Building a superpotential for a wine-bottle well in two dimensions, one function at a time

In the continuum in two dimensions, H = −∇² + V(r) (ħ = 1, mass ½), with V(r) = −50(1 + 2r²)e^(−r²). Bound the lowest level E with m = 0 and with |m| = 2 by factorizing H. Errors are relative to the binding energy.

Bounds are rounded outwards (lower ones down, upper ones up). Errors come from the printed numbers, unless stated otherwise.

For m = 0 and any φ(r), let A = d/dr − 1/(2r) + φ. On reduced radial functions H = A†A + L, where L = V + φ′ + φ/r − φ², so E ≥ inf L (Barta), as A†A ≥ 0. If the solution of Au = 0 has a finite norm and energy, it gives the upper bound ⟨L⟩. Maximizing inf L is a convex problem. Of 27 candidate terms, each step adds the one that does best and can be rounded and proved in interval arithmetic, with near ties going to the shorter formula. A few of the others, picked by rank, are compared with it, using unrounded and uncertified optima. The tables give each step's bounds, L at a few radii, and the time to round and prove the lower bound. Errors are measured from the middle of the node count's interval.

1. Alone, r/√(4 + r²) leaves an error of 8.2%. Using r/(4 + r²) instead would make it about the same, and using r e^(−0.25r²) instead would make it about the same. With φ = 4r/√(4 + r²), L = 8/√(4 + r²) − 16r²/(4 + r²) − 4r²/(4 + r²)^(3/2) − 50e^(−r²) − 100r²e^(−r²) ≥ −59, tightest at r ≈ 0.75. Here u = √r exp(−4√(4 + r²)).
2. Adding r/(0.25 + r²) removes 58% of the error. That gain would be 88% as large with r e^(−4r²), under 1% with 1/√r and under 1% with a constant. With φ = 7.5r/√(4 + r²) − 1.7r/(0.25 + r²), L = 15/√(4 + r²) − 3.4/(0.25 + r²) − 56.25r²/(4 + r²) + 25.5r²/((0.25 + r²)√(4 + r²)) − 7.5r²/(4 + r²)^(3/2) + 0.51r²/(0.25 + r²)² − 50e^(−r²) − 100r²e^(−r²) ≥ −56.4, tightest at r ≈ 0.75 and ∞. Here u = √r (0.25 + r²)^(0.85) exp(−7.5√(4 + r²)).
3. Adding 1/(2 + r) removes 11% of the error. That gain would be 78% as large with r/√(0.04 + r²), 54% with a constant and under 1% with 1/r. With φ = 7.49r/√(4 + r²) − 3r/(0.25 + r²) + 3/(2 + r), φ′ = 29.96/(4 + r²)^(3/2) + 12(1 + 2r)(2r − 1)/(1 + 4r²)² − 3/(2 + r)² and L ≥ −56.2, tightest at r ≈ 0.22, 0.72 and ∞.
4. Adding a constant removes 47% of the error. That gain would be 64% as large with e^(−5r). With φ = 48r/√(4 + r²) − 1.3r/(0.25 + r²) + 113/(2 + r) − 55.35, φ′ = 192/(4 + r²)^(3/2) + 5.2(1 + 2r)(2r − 1)/(1 + 4r²)² − 113/(2 + r)² and L ≥ −55.4, tightest at r ≈ 0.19 and 0.83.
5. Adding r e^(−5r) removes 58% of the error. That gain would be 87% as large with r e^(−r²). With φ = 53r/√(4 + r²) − 1.1r/(0.25 + r²) + 120.7/(2 + r) − 60.35 + 10.2r e^(−5r), φ′ = 212/(4 + r²)^(3/2) + 4.4(1 + 2r)(2r − 1)/(1 + 4r²)² − 120.7/(2 + r)² + 51(0.2 − r)e^(−5r) and L ≥ −54.88, tightest at r ≈ 0.28 and 0.79.

A validated node count gives −54.505 < E < −54.504.
step | lower | error | upper | error | L(0.07) | L(0.36) | L(0.64) | L(0.92) | L(1) | time
1 | −59 | 8.2% | −53.0 | 2.8% | −46.3 | −51.9 | −58.2 | −57.2 | −55.2 | 30 ms
2 | −56.4 | 3.5% | −53.95 | 1.0% | −55.9 | −54.0 | −55.9 | −55.2 | −53.7 | 80 ms
3 | −56.2 | 3.1% | −53.87 | 1.2% | −46.6 | −55.5 | −55.9 | −54.7 | −53.2 | 0.1 s
4 | −55.4 | 1.6% | u ∉ L² | – | −49.86 | −54.39 | −54.78 | −55.22 | −54.72 | 0.2 s
5 | −54.88 | 0.69% | u ∉ L² | – | −51.24 | −54.75 | −54.72 | −54.67 | −54.30 | 0.4 s

Refitting without one term multiplies the final unrounded error by 6.1 (r/√(4 + r²)), 4.8 (r/(0.25 + r²)), 4.6 (1/(2 + r)), 4.3 (a constant) and 2.4 (r e^(−5r)).

For |m| = 2, L = V + φ′ + 5φ/r − φ².

1. Alone, r/√(4 + r²) leaves an error of 7.7%. Using r/(4 + r²) instead would make it 1.1 times as large, and using r e^(−0.25r²) instead would make it 1.2 times as large. With φ = 6.9r/√(4 + r²), L = 41.4/√(4 + r²) − 47.61r²/(4 + r²) − 6.9r²/(4 + r²)^(3/2) − 50e^(−r²) − 100r²e^(−r²) ≥ −48.1, tightest at r ≈ 0.85. Here u = r^(5/2) exp(−6.9√(4 + r²)).
2. Adding r e^(−4r²) removes 18% of the error. That gain would be 30% as large with r/(4 + r²). With φ = 6.8r/√(4 + r²) − 2.9r e^(−4r²), L = 40.8/√(4 + r²) − 46.24r²/(4 + r²) − 6.8r²/(4 + r²)^(3/2) − 50e^(−r²) − 100r²e^(−r²) − 17.4e^(−4r²) + 23.2r²e^(−4r²) + 39.44r²e^(−4r²)/√(4 + r²) − 8.41r²e^(−8r²) ≥ −47.5, tightest at r ≈ 0.86. Here u = r^(5/2) exp(−6.8√(4 + r²) − 0.3625e^(−4r²)).
3. Adding 1/r removes 21% of the error. That gain would be 101% as large with r e^(−5r) (a longer formula, which leaves nearly the same error). With φ = 6.8r/√(4 + r²) − 8r e^(−4r²) + 0.41/r, L = 1.4719/r² + 35.224/√(4 + r²) − 46.24r²/(4 + r²) − 6.8r²/(4 + r²)^(3/2) − 50e^(−r²) − 100r²e^(−r²) − 41.44e^(−4r²) + 64r²e^(−4r²) + 108.8r²e^(−4r²)/√(4 + r²) − 64r²e^(−8r²) ≥ −46.9, tightest at r ≈ 0.36 and 0.93.

A validated node count gives −44.677 < E < −44.676.
step | lower | error | upper | error | L(0.3) | L(0.64) | L(0.87) | L(1.1) | L(2) | time
1 | −48.1 | 7.7% | −43.5 | 2.6% | −34.6 | −45.4 | −48.1 | −44.6 | −18.6 | 30 ms
2 | −47.5 | 6.3% | −43.3 | 3.1% | −44.7 | −45.7 | −47.5 | −44.3 | −18.1 | 70 ms
3 | −46.9 | 5.0% | −43.98 | 1.6% | −45.6 | −44.4 | −46.7 | −45.0 | −19.7 | 0.1 s

These factorizations alone put the excitation energy between 7.0 and 10.9.